Barta's bound for the XY model on a polyhedron of 4 triangles and 12 quadrilaterals

For 16 spins 1/2, H = Σ (−SᵢˣSⱼˣ − SᵢʸSⱼʸ) over 30 bonds: the path 1–2–…–16, 1–3, 1–9, 2–8, 3–7, 3–16, 4–13, 4–15, 5–7, 6–13, 7–12, 8–11, 9–16, 10–12, 12–16, 14–16. Bound the lowest energy E with total Sᶻ = 0, and the step from E to the lowest energy with Sᶻ = 1.

Bounds are rounded outwards (lower ones down, upper ones up) unless marked “about”, and the stars' minima are rounded down. Errors and the step's range come from the printed bounds.

Every exchange element is −1/2, though the graph has odd loops, so E ≥ min Hψ/ψ for any ψ > 0 on the 12,870 configurations with 8 spins down. If a counts antiparallel bonds, ψ = 1 has Hψ/ψ = −0.5a. As a is at most 24 and averages 30×2×8×8/(16×15) = 16, −12 ≤ E ≤ −8.000.

Take ψ = tᵃ with t = 1.09. Exchanging an antiparallel bond's spins adds −½t^(the change in a) to the diagonal energy. The worst configuration at each a:
a | configurations | down spins of the worst | Hψ/ψ
24 | 14 | {1,3,4,6,8,10,12,14} | −½(1 + 4t⁻¹ + 8t⁻² + 5t⁻⁴ + 6t⁻⁵) ≥ −9.423
23 | 48 | {3,4,6,8,9,10,12,14} | −½(t + 1 + 4t⁻¹ + 4t⁻² + 2t⁻³ + 8t⁻⁴ + 3t⁻⁵) ≥ −9.145
22 | 184 | {2,3,4,6,7,9,11,14} | −½(2t² + 2 + 2t⁻¹ + 7t⁻² + 6t⁻³ + 2t⁻⁵ + t⁻⁶) ≥ −9.317
21 | 200 | {1,4,6,7,8,9,12,14} | −½(t² + 4t + 3 + 6t⁻² + 3t⁻³ + 3t⁻⁵ + t⁻⁶) ≥ −9.231
20 | 616 | {1,3,4,6,7,8,10,14} | −½(2t⁴ + 4 + 4t⁻¹ + 6t⁻² + 4t⁻³) ≥ −9.316
19 | 952 | {3,4,6…10,14} | −½(t⁴ + t² + 4t + 5 + 2t⁻¹ + 4t⁻² + 2t⁻³) ≥ −9.353
18 | 1392 | {3,4,7,8,9,10,13,14} | −½(8t + 10) ≥ −9.360
17 | 1944 | {3,4,5,7,8,9,10,14} | −½(t⁴ + 4t² + 5t + 4 + t⁻¹ + 2t⁻²) ≥ −9.108
16 | 2050 | {2,4,5,8,9,10,13,14} | −½(4t³ + 4t² + 4t + 4) ≥ −9.147
15 | 1952 | {2,3,4,7,8,10,12,13} | −½(2t⁴ + 2t³ + 5t² + 3t + 1 + t⁻¹ + t⁻²) ≥ −8.692
14 | 1560 | {1,2,5,6,9,10,13,14} | −½(2t⁴ + 2t³ + 8t² + 2t) ≥ −8.550
13 | 984 | {2,3,4,7,8,11,12,13} | −½(t⁶ + 2t⁴ + 2t³ + 6t² + 2t) ≥ −8.200
12 | 552 | {1,2,3,4,10,11,12,13} | −½(4t⁴ + 8t³) ≥ −8.004
11 | 232 | {1,2,4,5,8,9,10,11} | −½(t⁷ + t⁵ + 2t⁴ + 5t² + t + t⁻¹) ≥ −7.069
10 | 144 | {1…5,7,8,11} | −½(t⁸ + 3t⁴ + 2t³ + 4t²) ≥ −6.785
9 | 24 | {1…5,7,8,9} | −½(2t⁶ + t⁵ + t⁴ + 3t³ + 2t²) ≥ −6.283
8 | 22 | {1,2,3,5…9} | −½(t⁸ + 2t⁵ + t⁴ + 4t³) ≥ −5.831
So E ≥ −9.423. Raising t worsens the row a = 18, and lowering it a = 24. Numerically, those values of a hold 16% and 0.78% of the true state's weight.

For comparison, a star of d bonds with Sᶻ = m has its lowest level at −Δ/4 − ½√((d+1)²/4 + (Δ² − 1)m²) if |m| ≤ (d − 1)/2, where Δ = 0 is the zz coupling. Its polarized states, at Δd/4, lie higher. H is half the sum of the stars of 3, 4 and 5 bonds around every site, with the minima −4/4, −½√(2.5² − 1×0.5²) and −6/4, so E ≥ ½(−8×1 − 4×1.225 − 4×1.5) = −9.45.

The eigenvector certifies −8.51805 ≤ E ≤ −8.51804. Barta's and Rayleigh's bounds, each optimized, with parameters counted after symmetry and errors relative to that upper end:
  tᵃ (1 parameter): −9.370 (10%) and −8.421 (1.1%)
  a factor per bond (6 parameters, 0.1 s): −9.139 (7.3%) and −8.468 (0.59%)
  + pairs at distance 2 (14 parameters, 0.2 s): −8.751 (2.7%) and −8.5128 (0.062%)
  + all pairs (18 parameters, 0.2 s): −8.687 (2.0%) and −8.5156 (0.029%)
Rayleigh's best t is about 1.139, and at its unrounded value Barta's bound is about −9.8.

With 7 spins down, such functions give [−8.559, −8.3785]. So by them alone the step lies between −8.559 + 8.5156 = −0.0434 and −8.3785 + 8.687 = 0.3085, which doesn't even show its sign. That sector's eigenvector certifies [−8.38097, −8.38096], and the two eigenvectors narrow the difference to [0.13707, 0.13709].